Two strictly correlated electrons in a triple dot

In continuous three-dimensional space, the density ρ is a sum of normalized Gaussians ∝ exp(−a|r − R|²) with centres R on the z axis: weight 0.25 with a = 1 at z = 0, weight 1.5 with a = 0.5 at z = 2 and weight 0.25 with a = 1 at z = 4. At distance d the two electrons repel with 1/d. V is the least mean repulsion of any plan, a joint distribution of their positions with density ρ.

Bounds on V are rounded outwards (lower ones down, upper ones up). Percentages come from the printed numbers.

Let s be the distance from the z axis. Each electron has ⟨z⟩ = 2, a variance of 1.875 in z, and ⟨s²⟩ = 1.750. The mean d² is at most 4(1.875 + 1.750), which would need a fixed centre of mass. As 1/d is falling and convex in d², V ≥ 0.2626, which misses by 8.1% of V (in percentages, the best upper bound below stands for V). Independent electrons would repel by 0.518 (uncertified).

Putting them on opposite sides of the axis keeps ρ and maximizes d² = (z − z′)² + (s + s′)², which leaves a transport problem in the half-plane of (z, s). On a mesh, a plan that pairs cells gives an upper bound. A bilinear Kantorovich potential with u(r) + u(r′) ≤ 1/d everywhere gives V ≥ ∫ρu. Both allow for the curvature of 1/d, at most 2/d³, inside the cells, and for the density beyond the mesh.
cells | V ≥ | V ≤ | gap/V | time
18×6 | 0.245 | 0.291 | 16% | 0.2 s
30×10 | 0.2779 | 0.2871 | 3.2% | 0.4 s
48×16 | 0.28357 | 0.28614 | 0.90% | 2 s
72×24 | 0.28487 | 0.28581 | 0.33% | 15 s
108×36 | 0.28526 | 0.28567 | 0.14% | 100 s

Moving the dots, with their shapes fixed (72×24 cells):
centres | V ≥ | V ≤
0, 0.5, 1 | 0.3331 | 0.3344
0, 1, 2 | 0.3194 | 0.3206
0, 3, 6 | 0.2551 | 0.2560

The rest is uncertified, from the finest mesh. For an electron at a given z, the table has the density per unit length, the mean number to its left, its partner's mean position and distance, u on and off the axis, and half the Hartree potential on the axis, which an independent partner would give. Only the potentials' slopes are comparable.
z | per length | number to the left | partner's z | distance | u, s = 0 | u, s = 1 | ½v_H
−0.5 | 0.14 | 0.07 | 2.8 | 3.6 | 0.087 | 0.070 | 0.45
0 | 0.22 | 0.16 | 3.1 | 3.6 | 0.124 | 0.105 | 0.53
0.5 | 0.30 | 0.29 | 3.3 | 3.5 | 0.161 | 0.138 | 0.60
1 | 0.41 | 0.47 | 3.4 | 3.5 | 0.198 | 0.171 | 0.66
1.5 | 0.54 | 0.71 | 3.2 | 3.4 | 0.234 | 0.198 | 0.70
2 | 0.60 | 1.00 | 2.0 | 3.5 | 0.259 | 0.210 | 0.72
2.5 | 0.54 | 1.29 | 0.8 | 3.4 | 0.234 | 0.198 | 0.70
3 | 0.41 | 1.53 | 0.6 | 3.5 | 0.198 | 0.171 | 0.66
3.5 | 0.30 | 1.71 | 0.7 | 3.5 | 0.161 | 0.139 | 0.60
4 | 0.22 | 1.84 | 0.9 | 3.6 | 0.124 | 0.105 | 0.53
4.5 | 0.14 | 1.93 | 1.2 | 3.6 | 0.087 | 0.070 | 0.45

The plan has a correlation coefficient of −0.63 along the axis and −0.78 across it. Its mean d² is 12.343, against the limit of 14.5, and d has mean 3.5092 and spread 0.17. With 1.53 electrons below z = 3, both lie on one side of it with probability 0.53; the least possible is 0.53, and independence gives 0.64.